Two-electron density-matrix bounds for H₂AlCl, (10e, 9o)

The model geometry is planar C2v, with these bond lengths in Å: Al–Cl 2.11; each Al–H 1.58. Angle: H1–Al–H2 125°. H is the Coulomb Hamiltonian of 10 electrons in the 9 natural orbitals of a ¹A₁ CASSCF/cc-pVDZ solution, with 11 inner orbitals (7 a₁, 2 b₁, 2 b₂) kept full. This finite model is defined by its integrals in double precision, and its lower bounds say nothing about the continuum.

Orbitals (C2v labels; main atomic weights; outer means beyond the valence shells):
1 (b₂): Cl 3p
2 (b₁): Cl 3pπ
3 (a₁): σ(Al–Cl, Al–H); Al 3s 38%, H 1s 35%
4 (a₁): σ(Al–Cl); Cl 3p 62%, H 1s 18%
5 (b₂): σ(Al–H); H 1s 62%, Al 3p 35%
6 (a₁): σ*(Al–Cl, Al–H); Al 3s 48%, H 1s 41%
7 (b₂): σ*(Al–H); Al 3p 55%, H 1s 35%
8 (b₁): outer Cl d
9 (a₁): outer

The determinant Φ with occupations |222220000⟩ lies at −702.6415 hartree. E is H's lowest singlet eigenvalue, in millihartree (mEh) from there, and −E will be called the correlation energy. How closely does each positivity condition bound E, and what does it forbid?

Energy bounds are rounded outwards (lower ones down, upper ones up). The gaps and percentages that follow come from the printed numbers, and are rounded down where marked ≥.

⟨H⟩ is linear in the one- and two-electron density matrices (the moments), so its minimum under conditions that every state obeys is a lower bound, here certified in interval arithmetic. The minimizing moments are called the optimum. With annihilators a, occupations n = a†a and their total N, ⟨B†B⟩ ≥ 0 for any linear combination B of monomials aa (D), a†a† (Q) or a†a (G). For aaa (T1) or a†aa (T2), the three-electron terms cancel in ⟨B†B + BB†⟩ ≥ 0. The moments are spin-invariant, and obey the sum rules ⟨X(N − 10)⟩ = ⟨XS_z⟩ = 0 for X = 1 or a†a. So the 10 electrons form 15 singlet and 30 triplet pairs, and the 8 holes 10 and 18. The 534 distinct moments fill blocks of these sizes.
operators | A₁ | A₂ | B₁ | B₂
D, Q, spin 0 | 19 | 6 | 8 | 12
D, Q, spin 1 | 10 | 6 | 8 | 12
G, spin 0 | 29 | 12 | 16 | 24
G, spin 1 | 29 | 12 | 16 | 24
T1, spin 1/2 | 72 | 48 | 52 | 68
T1, spin 3/2 | 20 | 24 | 18 | 22
T2, spin 1/2 | 220 | 144 | 158 | 207
T2, spin 3/2 | 92 | 72 | 70 | 90

H couples Φ by V = 81 mEh to a function with occupations |222202000⟩ that lies Δ = 1109 above it, so those two alone reach about Δ/2 − √(V² + Δ²/4) = −5.9. Full CI (1,408 ¹A₁ functions) gives a state Ψ with the leading weights |222220000⟩ 0.962, |222202000⟩ 0.0058, |221211100⟩ 0.0053, |212120011⟩ 0.0037, |222111100⟩ 0.0030, |202220020⟩ 0.0021 and occupations 1.997, 1.987, 1.984, 1.980, 1.974, 0.030, 0.016, 0.015, 0.015. Ψ proves E ≤ −58.2302 and is numerically exact, so a lower bound's gap to that is its own slack. Among cheaper upper bounds, CISD (73 functions) gives −56.52, CISDT (289 functions) gives −56.68 and CISDTQ (737 functions) gives −58.2108.

In the ladder, Pauli caps each spin orbital at one electron. An eigenvalue is the least value of a condition's mean square over B with coefficients of norm 1, and the last column has those below −10⁻⁵ of the next two conditions, at each optimum.
conditions | E ≥ | gap | gap over −E | seconds | eigenvalues
D | −5257 | 5198.7698 | 8928% | 0.09 | Q −4.0, G −20
D+Pauli | −4240 | 4181.7698 | 7181% | 0.09 | Q −1.0, G −7.5
DQ | −195.4 | 137.1698 | 236% | 0.1 | G −0.59, T1 −0.098
DG | −67.58 | 9.3498 | 16% | 0.2 | Q −0.019, T1 −0.014
DQG | −62.73 | 4.4998 | 7.7% | 0.2 | T1 −0.0036, T2 −0.0057
DQG+T1 | −59.689 | 1.4588 | 2.5% | 0.5 | T2 −0.0020
DQG+T2 | −58.2883 | 0.0581 | 0.10% | 3.5 | T1 −0.00002
DQG+T1+T2 | −58.2856 | 0.0554 | 0.095% | 3.6 | –

D alone lets orbital 3 [σ(Al–Cl, Al–H)] hold 4.67 electrons, and Pauli closes 20% of the D gap.

The D+Pauli optimum violates Q, for example on orbital 5 [σ(Al–H)]. For B = a†₅↑a†₅↓, B†B = (1−n₅↑)(1−n₅↓) = 1 − n₅↑ − n₅↓ + n₅↑n₅↓ has the mean 0.008 in Ψ, but −0.955 in that optimum. In all, Q closes 97% of the D+Pauli gap. Imposing this inequality alone gives E ≥ −3891, or 8.6% of the gain from Q.

The DQ optimum violates G, for example on orbitals 8 [outer Cl d] and 9 [outer]. Take B₁ = a†₉↓a₈↓ and B₂ = a†₈↑a₉↑.
rounded mean of | Ψ | DQ
B₁†B₁ = n₈↓(1−n₉↓) = n₈↓ − n₈↓n₉↓ | 0.006 | −0.001
B₂†B₂ = (1−n₈↑)n₉↑ = n₉↑ − n₈↑n₉↑ | 0.006 | −0.002
B₁†B₂ = a†₈↓a₉↓a†₈↑a₉↑ = a†₈↑a†₈↓a₉↓a₉↑ | 0.003 | 0.041
The last column's −0.002 for B₂ is already impossible, and the cross term makes it worse. For B = B₁ − B₂, ⟨B†B⟩ = −0.001 − 0.002 − 2×0.041 = −0.085, against 0.006 in Ψ. In all, G closes 97% of the DQ gap. Imposing this 2×2 block alone gives E ≥ −190.1, or 4.0% of the gain from G. All of G on these 2 orbitals gives E ≥ −188.9, or 4.9% of that gain.

The DG optimum violates Q, for example on orbitals 2 [Cl 3pπ] and 8 [outer Cl d]. Take B₁ = a†₈↑a†₈↓ and B₂ = a†₂↑a†₂↓.
rounded mean of | Ψ | DG
B₁†B₁ = (1−n₈↑)(1−n₈↓) = 1 − n₈↑ − n₈↓ + n₈↑n₈↓ | 0.9889 | 0.9884
B₂†B₂ = (1−n₂↑)(1−n₂↓) = 1 − n₂↑ − n₂↓ + n₂↑n₂↓ | 0.0030 | 0.0010
B₁†B₂ = a₈↓a₈↑a†₂↑a†₂↓ = a†₂↑a†₂↓a₈↓a₈↑ | −0.0466 | −0.0599
In the last column the cross term's size exceeds the Cauchy–Schwarz limit √(0.9884×0.0010) = 0.0314. For B = B₁ + 11B₂, ⟨B†B⟩ = 0.9884 + 121×0.0010 − 22×0.0599 = −0.2084, against 0.3267 in Ψ. In all, Q closes 52% of the DG gap. Imposing this 2×2 block alone gives E ≥ −67.46, or 2.5% of the gain from Q. All of Q on these 2 orbitals gives E ≥ −67.46, or 2.5% of that gain.

The DQG optimum violates T1, for example on orbitals 2 [Cl 3pπ], 3 [σ(Al–Cl, Al–H)] and 8 [outer Cl d]. For B = a₈↑a₃↓a₂↑ (braces are anticommutators), {B†, B} = n₂↑n₃↓n₈↑ + (1−n₂↑)(1−n₃↓)(1−n₈↑) = 1 − n₂↑ − n₃↓ − n₈↑ + n₂↑n₃↓ + n₂↑n₈↑ + n₃↓n₈↑ has the mean 0.0017 in Ψ, but −0.0009 in that optimum. In all, T1 closes 68% of the DQG gap. Imposing this inequality alone gains next to nothing. All of T1 on these 3 orbitals gains next to nothing.

The DQG optimum violates T2, for example on orbitals 2 [Cl 3pπ], 4 [σ(Al–Cl)], 8 [outer Cl d] and 9 [outer]. Take B₁ = a†₈↓a₈↑a₄↑ and B₂ = a†₉↓a₈↑a₂↑.
rounded mean of | Ψ | DQG
{B₁†, B₁} = n₄↑n₈↑(1−n₈↓) + (1−n₄↑)(1−n₈↑)n₈↓ = n₈↓ + n₄↑n₈↑ − n₄↑n₈↓ − n₈↑n₈↓ | 0.0026 | 0.0023
{B₂†, B₂} = n₂↑n₈↑(1−n₉↓) + (1−n₂↑)(1−n₈↑)n₉↓ | 0.0027 | 0.0006
{B₁†, B₂} = −[n₈↑ + (1−n₈↑)]a†₄↑a†₉↓a₈↓a₂↑ = −a†₄↑a†₉↓a₈↓a₂↑ | 0.0018 | 0.0022
In the last column the cross term's size exceeds the Cauchy–Schwarz limit √(0.0023×0.0006) = 0.0012. For B = B₁ − B₂, ⟨B†B + BB†⟩ = 0.0023 + 0.0006 − 2×0.0022 = −0.0015, against 0.0017 in Ψ. In all, T2 closes 99% of the DQG gap. Imposing this 2×2 block alone gives E ≥ −62.70, or 0.7% of the gain from T2. All of T2 on these 4 orbitals gives E ≥ −62.62, or 2.5% of that gain.

The DQG+T1 optimum violates T2, for example on orbitals 1 [Cl 3p], 6 [σ*(Al–Cl, Al–H)] and 7 [σ*(Al–H)]. Take B₁ = a†₁↓a₆↑a₁↑ and B₂ = a†₇↓a₇↑a₆↑.
rounded mean of | Ψ | DQG+T1
{B₁†, B₁} = n₁↑(1−n₁↓)n₆↑ + (1−n₁↑)n₁↓(1−n₆↑) = n₁↓ − n₁↑n₁↓ + n₁↑n₆↑ − n₁↓n₆↑ | 0.00098 | 0.00127
{B₂†, B₂} = n₆↑n₇↑(1−n₇↓) + (1−n₆↑)(1−n₇↑)n₇↓ | 0.00122 | 0.00058
{B₁†, B₂} = −[n₆↑ + (1−n₆↑)]a†₁↑a†₇↓a₇↑a₁↓ = −a†₁↑a†₇↓a₇↑a₁↓ | 0.00094 | 0.00102
In the last column the cross term's size exceeds the Cauchy–Schwarz limit √(0.00127×0.00058) = 0.00086. For B = B₁ − B₂, ⟨B†B + BB†⟩ = 0.00127 + 0.00058 − 2×0.00102 = −0.00019, against 0.00032 in Ψ. In all, T2 closes 96% of the DQG+T1 gap. Imposing this 2×2 block alone gives E ≥ −59.674, or 1.1% of the gain from T2. All of T2 on these 3 orbitals gives E ≥ −59.674, or 1.1% of that gain.

The optima's moments, here and above, are uncertified. In this selection, n with no arrow counts both spins, and S is an orbital's spin.
rounded mean of | Ψ | DQG+T1+T2 | DQG+T1 | DQG | DQ
n₁ | 1.997 | 1.997 | 1.996 | 1.995 | 1.933
n₂ | 1.987 | 1.987 | 1.986 | 1.985 | 1.927
n₃ | 1.984 | 1.984 | 1.984 | 1.983 | 1.947
n₄ | 1.980 | 1.980 | 1.980 | 1.979 | 1.932
n₅ | 1.974 | 1.974 | 1.974 | 1.974 | 1.955
n₆ | 0.030 | 0.030 | 0.032 | 0.033 | 0.111
n₇ | 0.016 | 0.016 | 0.016 | 0.017 | 0.050
n₈, n₉ | 0.015 | 0.015 | 0.016 | 0.017 | 0.073
a†₆↑a†₆↓a₅↓a₅↑ | −0.076 | −0.076 | −0.077 | −0.081 | −0.107
a†₈↑a†₈↓a₂↓a₂↑ | −0.047 | −0.047 | −0.047 | −0.042 | −0.177
a†₇↑a†₇↓a₅↓a₅↑ | −0.042 | −0.042 | −0.044 | −0.048 | −0.088
S₆·S₇ | −0.006 | −0.006 | −0.006 | −0.005 | −0.011
S₂·S₈ | −0.005 | −0.005 | −0.005 | −0.005 | 0.000

So −58.2856 ≤ E ≤ −58.2302. CISD provably holds at least 56.52/62.73 ≥ 90.1% of the correlation energy by DQG, and 56.52/58.2856 ≥ 96.9% by DQG+T1+T2.